Two electrons on a sphere, between two solvable couplings

Two electrons on the surface of a sphere in ℝ³ have H = −½(∇₁² + ∇₂²) + V, with V = 20/r along the chord r, for unit radius. For a radius of 20 bohr the energy is E/400 hartree. E is the lowest level of symmetry ¹P°, whose states are functions of r times z₁ + z₂.

Bounds are rounded outwards (lower ones down, upper ones up), and λ's fraction of the way between the solvable couplings is rounded down. Relative errors come from the printed numbers.

Write the state as f(r) times the free state with orbital momenta 0 and 1. On f, H = 1 + K + V, and means ⟨…⟩ have the weight r(4 − r²) on [0, 2]. Here Krᵏ = ¼k(k + 4) rᵏ − k² rᵏ⁻². With V = λ/r and ε = E − 1, f = Σcₖrᵏ needs k²cₖ = λcₖ₋₁ + [¼(k − 2)(k + 2) − ε]cₖ₋₂, with c₀ = 1.

To end at degree 5 the series needs ε = 45/4, and then c₁ = λ, c₂ = −45/16 + (1/4)λ², c₃ = −(205/144)λ + (1/36)λ³, c₄ = 1485/1024 − (251/1152)λ² + (1/576)λ⁴, c₅ = (6139/15360)λ − (443/28800)λ³ + (1/14400)λ⁵ and c₆ = −2145/16384 + (51047/1658880)λ² − (1211/2073600)λ⁴ + (1/518400)λ⁶. The largest zero of c₆, λ ≈ 15.37911, gives the nodeless ground state f ≈ 1 + 15.38r + 56.32r² + 79.15r³ + 47.04r⁴ + 9.940r⁵.

To end at degree 6 the series needs ε = 15, and then c₁ = λ, c₂ = −15/4 + (1/4)λ², c₃ = −(35/18)λ + (1/36)λ³, c₄ = 45/16 − (89/288)λ² + (1/576)λ⁴, c₅ = (209/240)λ − (167/7200)λ³ + (1/14400)λ⁵, c₆ = −35/64 + (4369/51840)λ² − (509/518400)λ⁴ + (1/518400)λ⁶ and c₇ = −(61/784)λ + (4439/1270080)λ³ − (23/907200)λ⁵ + (1/25401600)λ⁷. The largest zero of c₇, λ ≈ 21.46037, gives likewise f ≈ 1 + 21.46r + 111.4r² + 232.8r³ + 228.7r⁴ + 105.5r⁵ + 18.44r⁶.

ε(λ) is concave, being a minimum of linear functions, and λ = 20 lies at least 0.75985 of the way from 15.37911 to 21.46037, so ε ≥ 45/4 + 0.75985 × 15/4 ≥ 14.099. The two exact states, used as trial states, give the tangents 45/4 + 4.62089 × 0.627196 ≤ 14.1483 and 15 − 1.46037 × 0.607719 ≤ 14.1126, whose slopes are their means of 1/r.

At λ = 20 itself, take ε = 14.05, the best from a scan, and stop at degree 6, working with exact coefficients and rounding only for display:
f ≈ 1 + 20r + 96.4875r² + (6695/36)r³ + 165.83r⁴ + 67.201r⁵ + 9.4653r⁶
(K + V − 14.05)f ≈ 1.144r⁵ + 8.992r⁶.
Both are positive, so Barta gives ε ≥ 14.05.
With 14.96 and degree 5:
f ≈ 1 + 20r + 96.26r² + (1651/9)r³ + 157.35r⁴ + 54.631r⁵
(K + V − 14.96)f ≈ −2.542r⁴ − 202.7r⁵.
Their signs differ everywhere, so the mean energy is lower and ε ≤ 14.96.

⟨Krᵏ⟩ = 0 and ⟨r⟩ = 16/15 give ⟨r²⟩ = 4/3, ⟨r³⟩ = 64/35, ⟨r⁴⟩ = 8/3, ⟨r⁵⟩ = 256/63, ⟨r⁶⟩ = 32/5, ⟨r⁷⟩ = 1024/99 and ⟨r⁸⟩ = 256/15, and so on. So Barta's unrounded f has ⟨f²⟩ ≈ 3.6065×10⁶, mean 14.05 + 0.05977213 and variance 0.0002038. The series ends at degree 7 with one change of sign at λ ≈ 18.14, where the second level is therefore at least 77/4, and it rises with λ, so Temple subtracts 0.0002038/(77/4 − 14.10977213).

Against the estimate ε ≈ 14.10974072 from 14 powers:
method | ε | relative error
chord | ≥ 14.099 | 0.076%
series of degree 6 | ≥ 14.05 | 0.42%
Temple | ≥ 14.1097324 | 5.9×10⁻⁵%
better tangent | ≤ 14.1126 | 0.020%
series of degree 5 | ≤ 14.96 | 6.0%
mean of Barta's f | ≤ 14.109773 | 0.00023%
Hence 15.1097324 ≤ E ≤ 15.109773.